Cutting a C₂₀H₁₄ dication with four hexagons into fragments: lower bounds in the Hubbard model

The neutral parent is C₂₀H₁₄, with the SMILES [CH2]c1ccc2c3ccccc3c3cccc([CH2])c3c2c1. Its 20 carbons, numbered in that order, have one π orbital each, and the 23 bonds are 1–2–…–17, 18–19–20, 2–20, 5–19, 6–11, 12–18 and 16–18. The Hamiltonian is H = −t Σ hᵢⱼ + U Σ nᵢ↑nᵢ↓, where hᵢⱼ = Σσ (c†ᵢσ cⱼσ + h.c.) hops along a bond. Here t = 1 and U = 6, so energies are in units of t.

We bound E₀, the lowest energy of this finite lattice model with 18 π electrons, using interacting pieces of at most six atoms.

Bounds are rounded outwards (lower ones down, upper ones up, after a tiny safety margin that can shift even round values). Gaps and percentages come from the printed numbers.

From above, the best determinant found, which breaks spin symmetry with |n↑ − n↓| up to 0.95, gives −9.297 and a matrix-product state of bond dimension 300 gives E₀ ≤ −12.404, with a hopping energy of −18.8. For a lower bound, put xᵢ = nᵢ − 1 and qᵢ = xᵢ²/2. Since Σxᵢ = −2, the on-site terms equal 6Σqᵢ − 6, and any multiple μ(Σxᵢ + 2) can be subtracted. If H is cut into pieces, E₀ is at least the sum of their lowest eigenvalues, each taken over all electron numbers N and spins S (Anderson's bound).

Start with the bonds. Each term is shared equally among those of the 23 pieces that contain it. Here μ = −3. Like pieces share a row.

piece | how many | N, S | energy ≥
−h₁₂ + 6q₁ + 2q₂ + 3x₁ + x₂ | 2 | 1, 1/2 | −1.0001
−h₂₃ + 2q₂ + 3q₃ + x₂ + (3/2)x₃ | 8 | 2, 0 | −1.1249
−h₃₄ + 3(q₃ + q₄) + (3/2)(x₃ + x₄) | 6 | 1, 1/2 or 2, 0 | −1.0001
−h₅₆ + 2(q₅ + q₆) + x₅ + x₆ | 7 | 2, 0 | −1.2361

So E₀ ≥ −2×1.0001 − 8×1.1249 − 6×1.0001 − 7×1.2361 = −25.6527. The pieces' ground states disagree: ⟨q₂⟩ is 0.122 in {2, 3} but 0.250 in {1, 2} (the trial state has 0.113). Moving a little of a term to the piece where it contributes the higher energy raises the sum.

The next table tunes the shares, then adds a free-electron piece that spans the whole graph (its minimum is −Σ|one-electron levels|), and then lets overlapping pieces trade terms Sᵢ·Sⱼ, xᵢxⱼ and longer hops that cancel in the sum. Each entry has its own tuned μ. A piece that lies inside a larger one is dropped. A linking piece is a bond that those rings miss, with its neighbours if that makes at most six.

pieces | how many | atoms in each | equal | tuned | free piece | trades | gap/hopping energy | seconds
bonds | 23 | 2 | −25.66 | −25.46 | −21.39 | −21.39 | 48% | 5.1
stars (an atom and its neighbours) | 18 | 3–4 | −16.72 | −15.35 | −15.35 | −15.31 | 15% | 9.3
connected triples | 34 | 3 | −18.70 | −17.82 | −17.62 | −17.05 | 25% | 16
hexagons with linking pieces | 6 | 4–6 | −15.59 | −14.97 | −14.96 | −14.86 | 13% | 21
connected sets of four | 58 | 4 | −18.11 | −14.97 | −14.97 | −14.85 | 13% | 170
bonds with all their neighbours | 21 | 4–6 | −16.27 | −14.40 | −14.40 | −14.17 | 9.4% | 130

For the bonds with all their neighbours, the three steps remove 48%, 0% and 6% of the equal shares' gap.

Here is a whole certificate on the hexagons with linking pieces, with the shares from the column “tuned” rounded. Here μ = −2, which leaves a constant of −2. A piece's slack is its mean in the trial state less its bound.

piece | copies | N, S | energy ≥ | slack
−h₁₂ − 0.5h₂₃ − 0.4h₂,₂₀ + 6q₁ + 4.3q₂ + 1.2q₃ + 0.7q₂₀ + 2x₁ + 1.5x₂ + 0.4x₃ + 0.2x₂₀ | 1 | 3, 1/2 | −0.995 | 0.138
−0.5(h₂₃ + h₅,₁₉) − 0.6h₂,₂₀ − (h₃₄ + h₄₅ + h₁₉,₂₀) + 1.7q₂ + 4.8q₃ + 6q₄ + 2.8(q₅ + q₁₉) + 5.3q₂₀ + 0.5x₂ + 1.6x₃ + 2x₄ + 0.6x₅ + 0.8x₁₉ + 1.8x₂₀ | 1 | 5, 1/2 | −2.598 | 0.496
−(h₅₆ + h₁₁,₁₂ + h₁₈,₁₉) − 0.5h₅,₁₉ − 0.6h₆,₁₁ − 0.7h₁₂,₁₈ + 3.2(q₅ + q₁₁ + q₁₉) + 3.3q₆ + 3.5q₁₂ + 3.6q₁₈ + 1.4(x₅ + x₁₈) + 1.3x₆ + 1.2(x₁₁ + x₁₂ + x₁₉) | 1 | 5, 1/2 | −3.252 | 1.170
−(h₆₇ + h₇₈ + h₈₉ + h₉,₁₀ + h₁₀,₁₁) − 0.4h₆,₁₁ + 2.7q₆ + 6(q₇ + q₈ + q₉ + q₁₀) + 2.8q₁₁ + 0.7x₆ + 2(x₇ + x₈ + x₉ + x₁₀) + 0.8x₁₁ | 1 | 5, 1/2 | −2.848 | 0.402
−(h₁₂,₁₃ + h₁₃,₁₄ + h₁₄,₁₅) − 0.3h₁₂,₁₈ − 0.5h₁₅,₁₆ − 0.4h₁₆,₁₈ + 2.5q₁₂ + 6(q₁₃ + q₁₄) + 4.9q₁₅ + 1.6q₁₆ + 1.2q₁₈ + 0.8x₁₂ + 2(x₁₃ + x₁₄) + 1.6x₁₅ + 0.6x₁₆ + 0.3x₁₈ | 1 | 6, 0 | −2.305 | 0.325
−0.5h₁₅,₁₆ − h₁₆,₁₇ − 0.6h₁₆,₁₈ + 1.1q₁₅ + 4.4q₁₆ + 6q₁₇ + 1.2q₁₈ + 0.4x₁₅ + 1.4x₁₆ + 2x₁₇ + 0.3x₁₈ | 1 | 3, 1/2 | −1.088 | 0.151

So E₀ ≥ −2 − 0.995 − 2.598 − 3.252 − 2.848 − 2.305 − 1.088 = −15.086. The slacks add up to 2.682, which is this certificate's gap, and 44% of that lies in the piece on {5, 6, 11, 12, 18, 19}. The best entry in the table of all the cuts gives −14.17 ≤ E₀ ≤ −12.404.